Completing the square for LiH₂⁴⁺ as a piece of the body-centred cubic lattice

Nuclei 1–3, of charges 3, 1, 1, are fixed at (0,0,1), (1,1,0) and (1,1,2), in units of 2/√3. An electron in ℝ³, at distances r₁, r₂, r₃ from them, has H = −½Δ − 3/r₁ − 1/r₂ − 1/r₃ in atomic units. We bound its ground energy E from below by an inequality that holds point by point.

Bounds are rounded outwards (lower ones down, upper ones up), and the proved floor on W also leaves a small margin. Gaps, and the percentages of them closed, come from the printed numbers.

For any real vector field F, ‖∇ψ + Fψ‖² ≥ 0 shows that E is at least the infimum of W = V + ½div F − ½|F|², V being H's potential. With unit vectors uᵢ pointing away from the nuclei, div uᵢ = 2/rᵢ. So F = 3u₁ + u₂ + u₃ cancels V exactly, but reaches |F| = 5 far away and proves only E ≥ −12.5.

The point group C₂v makes the sites within {2,3} equivalent. The distances are
site | to 1 | to 2 | to 3
1 | 0 | 2 | 2
2 | 2 | 0 | 2.31

Keep those cusps but let F = Σ fᵢuᵢ weaken with tᵢ = rᵢ/(rᵢ + 1.5). Then V + ½div F = Σ [(fᵢ − Zᵢ)/rᵢ + ½uᵢ·∇fᵢ], Zᵢ being the charges. Tuning the coefficients, and then searching among round ones nearby, gives
f₁ = 3 − 4t₁ − 4t₁² + 4t₁(t₂+t₃),
f₂ = 1 − 2.5t₂ + 1.5t₂²,
and the others by symmetry. Far away every t is 1, so Σ fᵢ = 3 + 2×0 = 3 and W = −4.5. At some nearer points, in floating point, with W from the two rounded columns before it:
point | all tᵢ | all fᵢ | V + ½div F | ½F² | W
centroid | 0.42 0.46 0.46 | 2.16 0.17 0.17 | −2.848 | 2.029 | −4.877
midway 1–2 | 0.40 0.40 0.56 | 2.30 0.24 0.07 | −2.734 | 2.143 | −4.877
midway 2–3 | 0.52 0.43 0.43 | 1.64 0.20 0.20 | −2.836 | 1.348 | −4.184
1.5 beyond 1, seen from the centroid | 0.50 0.69 0.69 | 2.76 −0.01 −0.01 | −0.879 | 3.753 | −4.632
1.5 beyond 2, seen from the centroid | 0.69 0.50 0.71 | 1.67 0.13 −0.02 | −1.206 | 1.569 | −2.775
At a nucleus W stays finite, but can depend on the direction of approach: −4.97 ± 0.30 at 1 and −5.20 ± 0.06 at 2. The lowest value that a search finds is −5.770, at the distances 0.39, 2.0, 2.0 from the nuclei. Points prove nothing between them, so interval arithmetic covers space, up to symmetry, with about 6000 boxes, and proves W ≥ −5.78 in all of them and beyond. Hence E ≥ −5.78.

W is concave in the coefficients, so tuning them is a convex problem. The proved floors below come from unrounded coefficients, tuned with a penalty on their size and a margin far away to spare boxes; the last column is the optimum without those, on sample points and uncertified. If ten million boxes give no proof, the penalty is raised, and the table counts only the last try. Gaps are measured from the top of −5.518 ≤ E ≤ −5.486, which 17 Sturmian shells give in 2.5 s.
terms in fᵢ | coefficients | E ≥ | gap/(−E) | boxes | time | optimum
tᵢ | 2 | −7.42 | 35% | 2000 | 0.1 s | −7.40
up to tᵢ² | 4 | −6.15 | 12% | 6000 | 0.2 s | −6.08
up to tᵢ⁴ | 8 | −5.65 | 3.0% | 20000 | 0.3 s | −5.65
up to tᵢ², tᵢtⱼ | 7 | −5.74 | 4.6% | 10000 | 0.4 s | −5.72
up to tᵢ³, tᵢtⱼ | 9 | −5.601 | 2.1% | 30000 | 0.8 s | −5.596
up to tᵢ⁴, tᵢtⱼ, tᵢ²tⱼ, tᵢtⱼ² | 17 | −5.5098 | 0.43% | 2000000 | 3.1 s | −5.5096

From the optimum −6.08, two more powers of tᵢ close 72% of the gap, and the products tᵢtⱼ instead close 61%. Leaving out one product and its symmetric partners lowers the optimum −5.72 to −5.94 for t₁t₂ (2 apart), but widens the fourth row's optimal gap by under a fifth for t₂t₃ (2.31 apart).